A relativistic kinetic energy with a cubic potential in three dimensions

(a) A particle in three dimensions has H = √(p² + M²) + V with M = 2 and V = r³/4 + 9r² + 4r (ħ = c = 1). Enclose its lowest energy E₀ with angular momentum ℓ = 1.
(b) As in (a), with V = 2r³ + 9r² + 4r.
(c) As in (a), with V = 4r³ + 9r² + 4r.

Bounds are rounded outwards (lower ones down, upper ones up), and Kato's constant is rounded down. Gaps and percentages come from the rounded numbers as printed.

(a) Writing ψ = rYf(r), with Y a spherical harmonic, makes f a radial function in 5 dimensions, on which |p| acts as it does there. As e^(−t|p|) preserves positivity, Barta's |p| ≥ (|p|φ)/φ holds for φ > 0. On the Poisson kernel b(b² + r²)^(−3), and on its integral over b, |p| acts as −∂/∂b. By Cauchy–Schwarz, √(p² + M²) ≥ k|p| + M√(1 − k²) for 0 ≤ k ≤ 1.

Kato's inequality has the constant π/2 > 25/16 here, so |p| ≥ (25/16)/r. With k = 12/13 and U = V + (12/13)((25/16)/r),
  r(U − 33/5) = r⁴/4 + 9r³ + 4r² − 33r/5 + 75/52 = r(r − 1/3)²(r/4 + 55/6) + (121/12)(r − 17/45)² + 257/78975 ≥ 0
so E₀ ≥ 33/5 + 10/13 = 479/65 > 7.36.

φ = (4/25 + r²)^(−2) gives |p| ≥ (8/5)/(4/25 + r²). With k = 12/13 and U = V + (12/13)((8/5)/(4/25 + r²)),
  (25r² + 4)(U − 191/25) = 25r⁵/4 + 225r⁴ + 101r³ − 155r² + 16r + 2068/325 = (r − 2/5)²(25r³/4 + 230r² + 284r + 167/5) + 2(r − 17/25)² + 766/8125 ≥ 0
so E₀ ≥ 191/25 + 10/13 = 2733/325 > 8.40.

φ = (196/625 + r²)^(−3) gives |p| ≥ (14/5 − 25r²/14)/(196/625 + r²). With k = 12/13 and U = V + (12/13)((14/5 − 25r²/14)/(196/625 + r²)),
  (625r² + 196)(U − 198/25) = 625r⁵/4 + 5625r⁴ + 2549r³ − 383676r²/91 + 784r + 20496/325 = (r − 2/5)²(625r³/4 + 504050r²/91 + 89320r/13 + 5124/13) + 19200r⁴/91 + 7684r³/91 ≥ 0
so E₀ ≥ 198/25 + 10/13 = 2824/325 > 8.68.

Upper bound. The state f = e^(−a²r²/2) has ⟨H⟩ ≤ √(5a²/2 + 4) + 2/(√π·a³) + 45/(2a²) + 32/(3√π·a), by concavity of the root. That is least near a = 3.56, and a = 7/2 gives E₀ ≤ √554/4 + 16/(343√π) + 90/49 + 64/(21√π) < 9.47.

So 8.68 ≤ E₀ ≤ 9.47, a gap of 11% of the height above M + min V (7.22). Numerically (uncertified) E₀ ≈ 9.220. On the same scale the lower bounds 7.36, 8.40 and 8.68 miss it by 26%, 11% and 7.5%, and the upper by 3.5%.

(b) Kato's inequality has the constant π/2 > 25/16 here, so |p| ≥ (25/16)/r. With k = 12/13 and U = V + (12/13)((25/16)/r),
  r(U − 20/3) = 2r⁴ + 9r³ + 4r² − 20r/3 + 75/52 = (r − 1/3)²(2r² + 31r/3 + 233/45) + (247/45)(r − 31/78)² ≥ 0
so E₀ ≥ 20/3 + 10/13 = 290/39 > 7.43.

φ = (4/25 + r²)^(−2) gives |p| ≥ (8/5)/(4/25 + r²). With k = 12/13 and U = V + (12/13)((8/5)/(4/25 + r²)),
  (25r² + 4)(U − 194/25) = 50r⁵ + 225r⁴ + 108r³ − 158r² + 16r + 1912/325 = (r − 2/5)²(50r³ + 265r² + 312r + 917/95) + (3757/95)(r − 366/1105)² ≥ 0
so E₀ ≥ 194/25 + 10/13 = 2772/325 > 8.52.

φ = (81/256 + r²)^(−3) gives |p| ≥ (45/16 − 16r²/9)/(81/256 + r²). With k = 12/13 and U = V + (12/13)((45/16 − 16r²/9)/(81/256 + r²)),
  (256r² + 81)(U − 8) = 512r⁵ + 2304r⁴ + 1186r³ − 67825r²/39 + 324r + 216/13 = (r − 3/8)²(512r³ + 857024r²/351 + 38144r/13 + 1536/13) + 86464r⁴/351 + 1298r³/117 ≥ 0
so E₀ ≥ 8 + 10/13 = 114/13 > 8.76.

Upper bound. The state f = e^(−a²r²/2) has ⟨H⟩ ≤ √(5a²/2 + 4) + 16/(√π·a³) + 45/(2a²) + 32/(3√π·a), by concavity of the root. That is least near a = 3.68, and a = 4 gives E₀ ≤ 2√11 + 1/(4√π) + 45/32 + 8/(3√π) < 9.69.

So 8.76 ≤ E₀ ≤ 9.69, a gap of 13% of the height above M + min V (7.38). Numerically (uncertified) E₀ ≈ 9.379. On the same scale the lower bounds 7.43, 8.52 and 8.76 miss it by 26%, 12% and 8.4%, and the upper by 4.2%.

(c) Kato's inequality has the constant π/2 > 25/16 here, so |p| ≥ (25/16)/r. With k = 12/13 and U = V + (12/13)((25/16)/r),
  r(U − 27/4) = 4r⁴ + 9r³ + 4r² − 27r/4 + 75/52 = r(r − 3/8)²(4r + 12) + (3159/256)(r − 40/117)² + 25r²/256 ≥ 0
so E₀ ≥ 27/4 + 10/13 = 391/52 > 7.51.

φ = (9/64 + r²)^(−2) gives |p| ≥ (3/2)/(9/64 + r²). With k = 12/13 and U = V + (12/13)((3/2)/(9/64 + r²)),
  (64r² + 9)(U − 63/8) = 256r⁵ + 576r⁴ + 292r³ − 423r² + 36r + 1845/104 = r(r − 3/8)²(256r² + 768r + 832) + 93(r − 27/62)² + 333/3224 ≥ 0
so E₀ ≥ 63/8 + 10/13 = 899/104 > 8.64.

φ = (1/4 + r²)^(−3) gives |p| ≥ (5/2 − 2r²)/(1/4 + r²). With k = 12/13 and U = V + (12/13)((5/2 − 2r²)/(1/4 + r²)),
  (4r² + 1)(U − 5313/650) = 16r⁵ + 36r⁴ + 20r³ − 777r²/25 + 4r + 687/650 = (r − 2/5)²(16r³ + 244r²/5 + 1412r/25 + 787/125) + 4027/81250 ≥ 0
so E₀ ≥ 5313/650 + 10/13 = 5813/650 > 8.94.

Upper bound. The state f = e^(−a²r²/2) has ⟨H⟩ ≤ √(5a²/2 + 4) + 32/(√π·a³) + 45/(2a²) + 32/(3√π·a), by concavity of the root. That is least near a = 3.80, and a = 4 gives E₀ ≤ 2√11 + 1/(2√π) + 45/32 + 8/(3√π) < 9.83.

So 8.94 ≤ E₀ ≤ 9.83, a gap of 12% of the height above M + min V (7.55). Numerically (uncertified) E₀ ≈ 9.545. On the same scale the lower bounds 7.51, 8.64 and 8.94 miss it by 27%, 12% and 8.0%, and the upper by 3.8%.